The transverse-field Ising model on a 9-site fragment of the body-centred cubic lattice, at Γ = 1

With Pauli matrices on 9 sites, H = C − Γ Σ Xᵢ and C = Σ J ZᵢZⱼ over 12 bonds:
J = 2 on 1–3, 2–6, 3–7, 4–8, 4–9
J = 1 on 1–4, 1–6, 3–9, 6–9
J = −1 on 1–5, 2–5, 5–9
Bound the lowest energy E₀.

Bounds are rounded outwards (lower ones down, upper ones up), and the values g(b) are rounded down before they are summed. Errors come from the printed bounds.

C is least, −17, in 2 configurations, such as {3,4,6} down. So −17 − 9×1 = −26 ≤ E₀ ≤ −17. Give each site half of its bonds' energy, of size at most ½Σ|J|. Xᵢ anticommutes with that, so E₀ ≥ −2×√(1² + 1²) − 2×√(1² + 1.5²) − √(1² + 2²) − 4×√(1² + 2.5²) ≥ −19.441.

No off-diagonal element is positive, so E₀ ≥ min Hψ/ψ over configurations, for any ψ > 0 (Barta). Take ψ = r^(C/2) with r = 0.706. If flipping site i raises C by 2bᵢ, then Hψ/ψ = Σ g(bᵢ) with g(b) = −b/2 − 0.706ᵇ, which is at least −2.676 at b = 5, −2.249 at 4, −1.852 at 3, −1.499 at 2, −1.206 at 1, −1 at 0, −0.917 at −1, −1.007 at −2, −1.342 at −3, −2.026 at −4, −3.202 at −5. The worst configuration at each value of C:
C | configurations | down spins of the worst | Hψ/ψ
−17 | 2 | {3,4,6} | 4g(5) + g(4) + 2g(3) + 2g(2) ≥ −19.655
−13 | 4 | {3,4,6,7} | 3g(5) + g(4) + 2g(3) + g(2) + g(1) + g(−2) ≥ −17.693
−11 | 10 | {2,3,4,6} | 4g(5) + 2g(2) + g(1) + g(0) + g(−3) ≥ −17.25
−9 | 12 | {3,4} | 2g(5) + 3g(3) + 2g(2) + g(−1) + g(−4) ≥ −16.849
−7 | 32 | {3,6} | g(5) + g(4) + 3g(3) + g(2) + g(1) + g(−2) + g(−5) ≥ −17.395
−5 | 50 | {3,4,7} | g(5) + 3g(3) + g(2) + g(1) + g(−1) + g(−2) + g(−4) ≥ −14.887
−3 | 64 | {1,2,5,7} | g(5) + 2g(3) + 2g(2) + g(1) + g(−2) + g(−3) + g(−5) ≥ −16.135
−1 | 82 | {3,5,6} | g(5) + g(4) + g(2) + 2g(1) + g(−1) + g(−2) + g(−3) + g(−5) ≥ −15.304
1 | 82 | {3} | g(5) + g(3) + g(2) + g(1) + 2g(−1) + g(−2) + g(−4) + g(−5) ≥ −15.302
3 | 64 | {6} | g(4) + 2g(3) + 2g(−1) + 2g(−2) + 2g(−5) ≥ −16.205
5 | 50 | {5,6,7} | g(4) + g(2) + g(1) + g(−1) + g(−2) + 3g(−3) + g(−5) ≥ −14.106
7 | 32 | {2,5,7} | g(3) + g(2) + g(0) + 2g(−1) + g(−2) + 3g(−5) ≥ −16.798
9 | 12 | {5,7,8} | 2g(2) + 2g(−1) + 2g(−3) + g(−4) + 2g(−5) ≥ −15.946
11 | 10 | {2,5} | g(3) + g(0) + g(−1) + 2g(−2) + 4g(−5) ≥ −18.591
13 | 4 | {5,7} | g(2) + g(−1) + g(−2) + 2g(−3) + g(−4) + 3g(−5) ≥ −17.739
17 | 2 | {5} | 2g(−2) + 2g(−3) + g(−4) + 4g(−5) ≥ −19.532
So Barta's bound is E₀ ≥ −19.655.

The eigenvector certifies −18.35718 ≤ E₀ ≤ −18.35717. It has mean X ≈ 0.30, and weight ≈ 0.79 on the 2 minima of C. Optimized Barta and Rayleigh bounds, with sizes counted after symmetry, and errors from that upper end relative to the 1.35717 that it gains below −17:
  log ψ ∝ C (1 parameter): −19.645 (95%) and −17.930 (31%)
  a weight per bond (7 parameters): −19.316 (71%) and −18.006 (26%)
  + ZᵢZⱼ at distance 2 (15 parameters): −18.565 (15%) and −18.266 (6.7%)
  + all ZᵢZⱼ (21 parameters): −18.457 (7.4%) and −18.305 (3.8%)
  + any function of each bᵢ (27 parameters): −18.405 (3.5%) and −18.344 (0.97%)
Minimizing ⟨H⟩ subject only to ⟨O†O⟩ ≥ 0 needs no enumeration. It gives −18.588 (17%; 69 moments) with O spanned by 1 and single Paulis, −18.588 (17%; 130 moments) with bond ZZ too and −18.3658 (0.64%; 642 moments, 0.2 s) with all bond strings.

The two simple lower bounds at other fields, each retuned:
Γ | anticommutation ≥ | r | Barta ≥ | E₀ ≤
0.25 | −17.17 | 0.523 | −17.27 | −17.08
3 | −32.26 | 0.8566 | −32.33 | −29.57
10 | −91.76 | 0.9516 | −91.76 | −90.68